Building a superpotential for a three-quarter-power potential for charmonium, one function at a time

In the continuum in three dimensions, H = −0.625∇² + V(r), in GeV and GeV⁻¹, for two quarks of mass 1.6, with V(r) = −0.6/r^(3/4) + 0.3r^(3/4). Bound the lowest level E with ℓ = 2 and with ℓ = 4 by factorizing H. Errors are relative to the kinetic energy.

Bounds are rounded outwards (lower ones down, upper ones up). Errors come from the printed numbers, unless stated otherwise.

For ℓ = 2 and any φ(r), let A = d/dr − 3/r + φ. On reduced radial functions H = 0.625A†A + L, where L = V + 0.625(φ′ + 6φ/r − φ²), so E ≥ inf L (Barta), as A†A ≥ 0. If the solution of Au = 0 has a finite norm and energy, it gives the upper bound ⟨L⟩. Maximizing inf L is a convex problem. Of 30 candidate terms, each step adds the one that does best and can be rounded and proved in interval arithmetic, with near ties going to the shorter formula. A few of the others, picked by rank, are compared with it, using unrounded and uncertified optima. The tables give each step's bounds, L at a few radii, and the time to round and prove the lower bound. Errors are measured from the middle of the node count's interval.

1. Alone, r^(1/4) leaves an error of 9.9%. Using a constant instead would make it 1.8 times as large, and using 1/(10 + r) instead would make it 2.7 times as large. With φ = 0.56r^(1/4), L = 1.5875/r^(3/4) − 0.196√r + 0.3r^(3/4) ≥ 1.017, tightest at r ≈ 3.9. Here u = r³ exp(−0.448r^(5/4)).
2. Adding r/√(100 + r²) removes 97% of the error. That gain would be 94% as large with r/(4 + r²), 3.1% with 1/(5 + r) and under 1% with 1/r. With φ = 0.27r^(1/4) + 1.095r/√(100 + r²), L = 0.4546875/r^(3/4) − 0.0455625√r + 0.3r^(3/4) + 4.790625/√(100 + r²) − 0.3695625r^(5/4)/√(100 + r²) − 0.749390625r²/(100 + r²) − 0.684375r²/(100 + r²)^(3/2) ≥ 1.0562, tightest at r ≈ 3.0 and 5.6. Here u = r³ exp(−0.216r^(5/4) − 1.095√(100 + r²)).
3. Adding r e^(−0.5r) removes 62% of the error. That gain would be 65% as large with r/√(4 + r²), 4.6% with 1/(2 + r) and under 1% with 1/r. With φ = 0.154r^(1/4) + 1.394r/√(100 + r²) + 0.0958r e^(−0.5r), φ′ = 0.0385/r^(3/4) + 139.4/(100 + r²)^(3/2) + 0.0479(2 − r)e^(−0.5r) and L ≥ 1.05691, tightest at r ≈ 3.0 and 5.9.
4. Adding r/(4 + r²) removes 54% of the error. That gain would be 89% as large with r e^(−0.25r²). With φ = 0.154r^(1/4) + 1.408r/√(100 + r²) + 0.133r e^(−0.5r) − 0.1285r/(4 + r²), φ′ = 0.0385/r^(3/4) + 140.8/(100 + r²)^(3/2) + 0.0665(2 − r)e^(−0.5r) + 0.1285(2 + r)(r − 2)/(4 + r²)² and L ≥ 1.05715, tightest at r ≈ 1.8, 3.0 and 5.2.
5. Adding r e^(−0.01r²) removes 45% of the error. That gain would be 87% as large with r/(100 + r²). With φ = 0.17r^(1/4) + 1.44r/√(100 + r²) + 0.157r e^(−0.5r) − 0.2442r/(4 + r²) − 0.00704r e^(−0.01r²), φ′ = 0.0425/r^(3/4) + 144/(100 + r²)^(3/2) + 0.0785(2 − r)e^(−0.5r) + 0.2442(2 + r)(r − 2)/(4 + r²)² + 0.0001408(r² − 50)e^(−0.01r²) and L ≥ 1.05724, tightest at r ≈ 3.7 and 6.2.

A validated node count gives 1.057350429 < E < 1.057350430, with a kinetic energy near 0.408.
step | lower | error | upper | error | L(1) | L(2.9) | L(4.1) | L(5.5) | L(8) | time
1 | 1.017 | 9.9% | 1.0622 | 1.2% | 1.692 | 1.047 | 1.018 | 1.060 | 1.206 | 10 ms
2 | 1.0562 | 0.28% | 1.057363 | 0.0031% | 1.1409 | 1.0562 | 1.0567 | 1.0562 | 1.0663 | 70 ms
3 | 1.05691 | 0.11% | 1.0573523 | 0.00046% | 1.06669 | 1.05694 | 1.05725 | 1.05700 | 1.06259 | 0.2 s
4 | 1.05715 | 0.049% | 1.0573527 | 0.00056% | 1.05919 | 1.05717 | 1.05721 | 1.05718 | 1.06366 | 0.2 s
5 | 1.05724 | 0.027% | 1.05735072 | 0.000071% | 1.06728 | 1.05734 | 1.05727 | 1.05730 | 1.05905 | 0.3 s

Refitting without one term multiplies the final unrounded error by ∞ (r^(1/4)), 28 (r/√(100 + r²)), 10 (r e^(−0.5r)), 4.2 (r/(4 + r²)) and 1.9 (r e^(−0.01r²)). At step 5 the dual optimum (uncertified), the lowest-energy distribution that these terms can't rule out, puts probabilities 0.0934, 0.6292 and 0.2774 at r ≈ 1.94, 3.68 and 6.07. Its ⟨r⟩ ≈ 4.18 and ⟨V⟩ ≈ 0.650 compare with the true 4.18 and 0.649.

For ℓ = 4, L = V + 0.625(φ′ + 10φ/r − φ²).

1. Alone, r^(1/4) leaves an error of 6.9%. Using a constant instead would make it 1.7 times as large, and using 1/(20 + r) instead would make it 2.4 times as large. With φ = 0.57r^(1/4), L = 3.0515625/r^(3/4) − 0.2030625√r + 0.3r^(3/4) ≥ 1.448, tightest at r ≈ 5.9. Here u = r⁵ exp(−0.456r^(5/4)).
2. Adding r/(400 + r²) removes 98% of the error. That gain would be 99% as large with r e^(−0.0025r²). With φ = 0.225r^(1/4) + 38.46r/(400 + r²), L = 0.84140625/r^(3/4) − 0.031640625√r + 0.3r^(3/4) + 264.4125/(400 + r²) − 10.816875r^(5/4)/(400 + r²) − 972.55725r²/(400 + r²)² ≥ 1.48104, tightest at r ≈ 4.4 and 7.2. Here u = r⁵ (400 + r²)^(−19.23) exp(−0.18r^(5/4)).
3. Adding r e^(−0.25r²) removes 31% of the error. That gain would be 48% as large with r^(3/8). With φ = 0.224r^(1/4) + 38.523r/(400 + r²) − 0.024r e^(−0.25r²), φ′ = 0.056/r^(3/4) − 38.523(20 + r)(r − 20)/(400 + r²)² + 0.012(r² − 2)e^(−0.25r²) and L ≥ 1.48128, tightest at r ≈ 4.6 and 7.1.

A validated node count gives 1.4818056 < E < 1.4818057, with a kinetic energy near 0.492.
step | lower | error | upper | error | L(3) | L(4.6) | L(6) | L(7.6) | L(10) | time
1 | 1.448 | 6.9% | 1.4863 | 0.91% | 1.671 | 1.478 | 1.449 | 1.480 | 1.588 | 10 ms
2 | 1.48104 | 0.16% | 1.481818 | 0.0025% | 1.48791 | 1.48109 | 1.48137 | 1.48115 | 1.49169 | 60 ms
3 | 1.48128 | 0.11% | 1.481818 | 0.0025% | 1.48193 | 1.48129 | 1.48148 | 1.48145 | 1.4921 | 0.2 s

At step 3 the dual optimum (uncertified), the lowest-energy distribution that these terms can't rule out, puts probabilities 0.013, 0.394 and 0.593 at r ≈ 2.51, 4.50 and 7.16. Its ⟨r⟩ ≈ 6.05 and ⟨V⟩ ≈ 0.990 compare with the true 6.05 and 0.989.

These factorizations alone put the excitation energy between 0.42392 and 0.42458.